Spin conditions in density-matrix bounds: the cyano radical (CN) at 2.3 Å, (7e, 7o)

The bond is stretched from 1.17 to 2.3 Å. H is the Coulomb Hamiltonian of 7 electrons in the 7 natural orbitals of a ²B₁ CASSCF/cc-pVDZ solution, with 3 inner orbitals (3 a₁) kept full. This finite model is defined by its integrals in double precision, and its lower bounds say nothing about the continuum.

Orbitals (C2v labels; main atomic weights):
1 (a₁): C 2sσ
2 (a₁): σ; N 2p 53%, C 2p 47%
3 (b₂): π; N 2p 51%, C 2p 49%
4 (b₁): N 2pπ
5 (b₂): π*; C 2p 51%, N 2p 49%
6 (a₁): σ*; C 2p 52%, N 2p 46%
7 (b₁): C 2pπ

The determinant Φ with occupations |2221000⟩ and unpaired spins up lies at −91.7779 hartree. E is H's lowest doublet eigenvalue, in millihartree (mEh) from there, and −E will be called the correlation energy. How much does each way of imposing the spin tighten the lower bound, and can the bounds order the doublet and the quartet of this H?

Energy bounds are rounded outwards (lower ones down, upper ones up). The gaps and percentages that follow come from the printed numbers.

⟨H⟩ is linear in the one- and two-electron density matrices (the moments), so its minimum under conditions that every state obeys is a lower bound, here certified in interval arithmetic. The minimizing moments are called the optimum. With annihilators a, occupations n = a†a and their total N, ⟨B†B⟩ ≥ 0 for any linear combination B of monomials aa (D), a†a† (Q) or a†a (G). For aaa (T1) or a†aa (T2), the three-electron terms cancel in ⟨B†B + BB†⟩ ≥ 0. T2′ is ⟨B†B + CC†⟩ ≥ 0, where C is of type a†aa and B adds single annihilators to it.

Full CI (196 ²B₁ functions) gives a state Ψ with the leading weights |2221000⟩ 0.361, |2201200⟩ 0.177, |2211100⟩ 0.147, |2111110⟩ 0.081, |2021020⟩ 0.059, |2001220⟩ 0.046 and occupations 1.951, 1.562, 1.221, 0.999, 0.779, 0.436, 0.051. With such a weight, Φ may lie well above the Hartree–Fock determinant, which would make relative gaps look smaller. Another doublet lies only about 28 mEh higher, so an optimum may resemble a mixture of states more than Ψ. Ψ proves E ≤ −319.425 and is numerically exact, so a lower bound's gap to that is its own slack. The lowest quartet (⁴B₁, led by |2211100⟩ 0.621, |2011120⟩ 0.124) is at most −308.009 and the lowest sextet (⁶A₁, led by |2111101⟩ 0.685, |2011111⟩ 0.258) is at most −276.4.

With only ⟨X(N − 7)⟩ = 0, for X = 1 or a†a, every spin is admitted. ⟨X(S_z − 1/2)⟩ = 0 admits every S ≥ 1/2. ⟨S²⟩ = 3/4 can also be put on spin-averaged moments. One can also fix ⟨S²⟩ together with any S_z of the doublet. In the top component, S_z = 1/2, which is Ψ's and has 4 ↑ and 3 ↓ electrons, ⟨S₋S₊⟩ = 3/4 − 1/2×3/2 = 0, so ⟨XS₊⟩ = 0 as well.

Lower bounds on E, with gaps over the correlation energy:
imposed | moments | DQG | DQG+T1 | DQG+T1+T2′ | seconds | ⟨S²⟩ at DQG
no spin | 209 | −345.7 (8.2%) | −334.46 (4.7%) | −321.75 (0.73%) | 0.2/0.4/1.6 | 0.70
S², averaged | 209 | −345.7 (8.2%) | −334.45 (4.7%) | −321.74 (0.72%) | 0.2/0.3/1.5 | 0.75
S_z = 1/2 alone | 503 | −342.8 (7.3%) | −330.87 (3.6%) | −321.165 (0.54%) | 0.5/1.1/5.7 | 1.31
S², S_z = 1/2, S₊ | 503 | −341.2 (6.8%) | −329.30 (3.1%) | −320.992 (0.49%) | 0.5/1/6.0 | 0.75

The top component closes 17% of the averaged DQG gap.

With S_z = 1/2 alone, the DQG optimum breaks ⟨XS₊⟩ = 0 for X = a†₃↓a₃↑.
term of XS₊ | Ψ | that optimum
a†₁↑a†₃↓a₃↑a₁↓ | 0.000 | −0.004
a†₂↑a†₃↓a₃↑a₂↓ | −0.036 | 0.013
n₃↓ − n₃↑n₃↓ | 0.070 | 0.128
a†₃↓a†₄↑a₄↓a₃↑ | −0.058 | 0.004
a†₃↓a†₅↑a₅↓a₃↑ | 0.042 | 0.068
a†₃↓a†₆↑a₆↓a₃↑ | −0.018 | 0.005
a†₃↓a†₇↑a₇↓a₃↑ | 0.000 | −0.012
sum | 0.000 | 0.202

Even in the top component, the DQG optimum violates T1, for example on orbitals 4 [N 2pπ] and 7 [C 2pπ]. For B = a₇↑a₄↓a₄↑ (braces are anticommutators), {B†, B} = n₄↑n₄↓n₇↑ + (1−n₄↑)(1−n₄↓)(1−n₇↑) = 1 − n₄↑ − n₄↓ − n₇↑ + n₄↑n₄↓ + n₄↑n₇↑ + n₄↓n₇↑ has the rounded mean 0.000 in Ψ, but −0.016 in that optimum. Alone, this inequality gains next to nothing.

There too, the DQG optimum violates T2, for example on orbitals 2 [σ], 4 [N 2pπ], 6 [σ*] and 7 [C 2pπ]. Take B₁ = a†₄↓a₆↓a₂↑ and B₂ = a†₇↑a₆↑a₂↑.
rounded mean of | Ψ | DQG
{B₁†, B₁} = n₂↑(1−n₄↓)n₆↓ + (1−n₂↑)n₄↓(1−n₆↓) = n₄↓ − n₂↑n₄↓ + n₂↑n₆↓ − n₄↓n₆↓ | 0.029 | 0.025
{B₂†, B₂} = n₂↑n₆↑(1−n₇↑) + (1−n₂↑)(1−n₆↑)n₇↑ | 0.075 | −0.006
{B₁†, B₂} = [n₂↑ + (1−n₂↑)]a†₆↓a†₇↑a₆↑a₄↓ = a†₆↓a†₇↑a₆↑a₄↓ | −0.005 | −0.030
The last column's −0.006 for B₂ is already impossible, and the cross term makes it worse. For B = B₁ + B₂, ⟨B†B + BB†⟩ = 0.025 − 0.006 − 2×0.030 = −0.041, against 0.094 in Ψ. Alone, this 2×2 block gains next to nothing.

With averaged moments, the DQG optimum violates T1, for example on orbitals 4 [N 2pπ] and 7 [C 2pπ]. For B = a₇↑a₄↓a₄↑, {B†, B} = n₄↑n₄↓n₇↑ + (1−n₄↑)(1−n₄↓)(1−n₇↑) = 1 − n₄↑ − n₄↓ − n₇↑ + n₄↑n₄↓ + n₄↑n₇↑ + n₄↓n₇↑ has the mean 0.001 in the averaged Ψ, but −0.015 in that optimum.

The quartet is bounded with averaged moments and ⟨S²⟩ = 15/4. With the top component's bounds and the two trial energies, that encloses its height above the doublet.
conditions | quartet ≥ | at least | at most
DQG | −341.5 | −341.5 − (−319.425) = −22.075 | −308.009 − (−341.2) = 33.191
DQG+T1 | −325.49 | −325.49 − (−319.425) = −6.065 | −308.009 − (−329.30) = 21.291
DQG+T1+T2′ | −311.69 | −311.69 − (−319.425) = 7.735 | −308.009 − (−320.992) = 12.983
DQG+T1+T2′ proves that the doublet is the lower of the two in these orbitals, and the last rung pins the splitting to a width of 5.248, or 46% of the trial energies' difference.